The Neumann gap of a polyomino of 23 squares

· · · · · A · ·
· · · B · C · ·
· · · D E F G H
· · I J K L M ·
N O P Q R S · ·
T · U · · V · ·
· · W · · · · ·

With ∂ψ/∂n = 0 on the boundary of these 23 unit squares, the continuum −∇² has λ₁ = 0. Bound λ₂. Where does the comparison with a graph lose?

Bounds are rounded outwards (lower ones down, upper ones up). Widths come from the printed bounds.

Let m be the mean of ψ on a square. Over adjacent pairs, Σ(m − m′)² ≤ ∫|∇ψ|², and the variance within the squares is at most ∫|∇ψ|²/π². Adding the variances between and within them gives 1/λ₂ ≤ 1/a + 1/π², where a is the gap of the squares' graph Laplacian.

Dropping EK, FL, GM, PQ, QR and RS leaves a tree. Join every pair of squares by its path. By Cauchy–Schwarz, 23/a is at most the largest total length of the paths through one link.

link | smaller side | sizes | each side's summed distances to it | total length
DJ | ABCDEFGH | 8, 15 | 18, 38 | 8×15 + 15×18 + 8×38 = 694
IJ | INOPTUW | 7, 16 | 15, 42 | 7×16 + 16×15 + 7×42 = 646
DE | ACEFGH | 6, 17 | 11, 54 | 6×17 + 17×11 + 6×54 = 613
IP | NOPTUW | 6, 17 | 9, 58 | 6×17 + 17×9 + 6×58 = 603
EF | ACFGH | 5, 18 | 6, 71 | 5×18 + 18×6 + 5×71 = 553
JK | KLMRSV | 6, 17 | 9, 49 | 6×17 + 17×9 + 6×49 = 549
KL | LMSV | 4, 19 | 4, 67 | 4×19 + 19×4 + 4×67 = 420
OP | NOT | 3, 20 | 3, 78 | 3×20 + 20×3 + 3×78 = 354
NO | NT | 2, 21 | 1, 98 | 2×21 + 21×1 + 2×98 = 259
CF | AC | 2, 21 | 1, 92 | 2×21 + 21×1 + 2×92 = 247
FG | GH | 2, 21 | 1, 92 | 2×21 + 21×1 + 2×92 = 247
LS | SV | 2, 21 | 1, 87 | 2×21 + 21×1 + 2×87 = 237
PU | UW | 2, 21 | 1, 81 | 2×21 + 21×1 + 2×81 = 225
NT | T | 1, 22 | 0, 119 | 22 + 119 = 141
AC | A | 1, 22 | 0, 113 | 22 + 113 = 135
GH | H | 1, 22 | 0, 113 | 22 + 113 = 135
SV | V | 1, 22 | 0, 108 | 22 + 108 = 130
UW | W | 1, 22 | 0, 102 | 22 + 102 = 124
LM | M | 1, 22 | 0, 89 | 22 + 89 = 111
KR | R | 1, 22 | 0, 74 | 22 + 74 = 96
BD | B | 1, 22 | 0, 70 | 22 + 70 = 92
JQ | Q | 1, 22 | 0, 63 | 22 + 63 = 85

So a ≥ 23/694 and λ₂ ≥ 0.0330. The full Laplacian has the diagonal (1, 1, 2, 3, 3, 4, 3, 1, 2, 4, 4, 4, 2, 2, 2, 4, 3, 3, 3, 1, 2, 1, 1). With 0.114 taken off it, the pivots are 0.886, 0.886, 0.757, 1.76, 2.32, 2.13, 2.42, 0.472, 1.89, 2.61, 2.67, 2.55, 0.243, 1.89, 1.36, 2.40, 1.27, −0.842, 14.9, 0.094, 1.33, 0.624, 0.0076. Only R's is negative, so a > 0.114 and λ₂ ≥ 0.112. From above, try a bilinear ψ with these corner values:

  ·   ·   ·   ·   · −14 −14   ·   ·
  ·   ·   ·  −3  −3 −13 −13   ·   ·
  ·   ·   ·  −3  −4  −9 −11 −12 −13
  ·   ·   6   2  −3  −7 −10 −12 −13
 21  19  11   5  −1  −5  −8 −10   ·
 22  20  13   9   0  −5  −6   ·   ·
 23  23  14  14   ·  −6  −6   ·   ·
  ·   ·  15  15   ·   ·   ·   ·   ·

Summed from A to W, ∫|∇ψ|² = (6 + 4 + 64 + 124 + 136 + 52 + 16 + 6 + 250 + 220 + 120 + 78 + 48 + 30 + 352 + 208 + 384 + 124 + 34 + 34 + 94 + 4 + 6)/6 = 399, ∫ψ² = (6564 + 382 + 4792 + 202 + 1258 + 3106 + 4564 + 5628 + 1420 + 130 + 636 + 2064 + 3624 + 15144 + 9106 + 3352 + 570 + 334 + 1312 + 17440 + 5668 + 1192 + 7572)/36 = 8005/3 and ∫ψ = −1/4. Without its mean, ψ gives λ₂ ≤ 0.150. On triangles of diameter h, Crouzeix–Raviart elements with Liu's correction, and conforming linear ones, give these lower and upper bounds:

h | edges | lower | upper | width/upper | time
1 | 156 | 0.121 | 0.150 | 19% | 10 ms
1/2 | 588 | 0.129 | 0.141 | 8.5% | 20 ms
1/4 | 2280 | 0.1322 | 0.1366 | 3.2% | 40 ms
1/8 | 8976 | 0.1334 | 0.1352 | 1.3% | 0.4 s (also bounding λ₃ to λ₆)

Test each step on an accurate normalized trial state, of energy 0.1343 (uncertified). Its Σ(m − m′)² is 0.115, which is 86% of that energy. Its means carry 99.0% of the norm, and their Rayleigh quotient on the graph is 0.116, against a ≈ 0.115. The largest jumps in m are 0.13 at OP, 0.12 at PQ, 0.11 at QR and 0.097 at NO.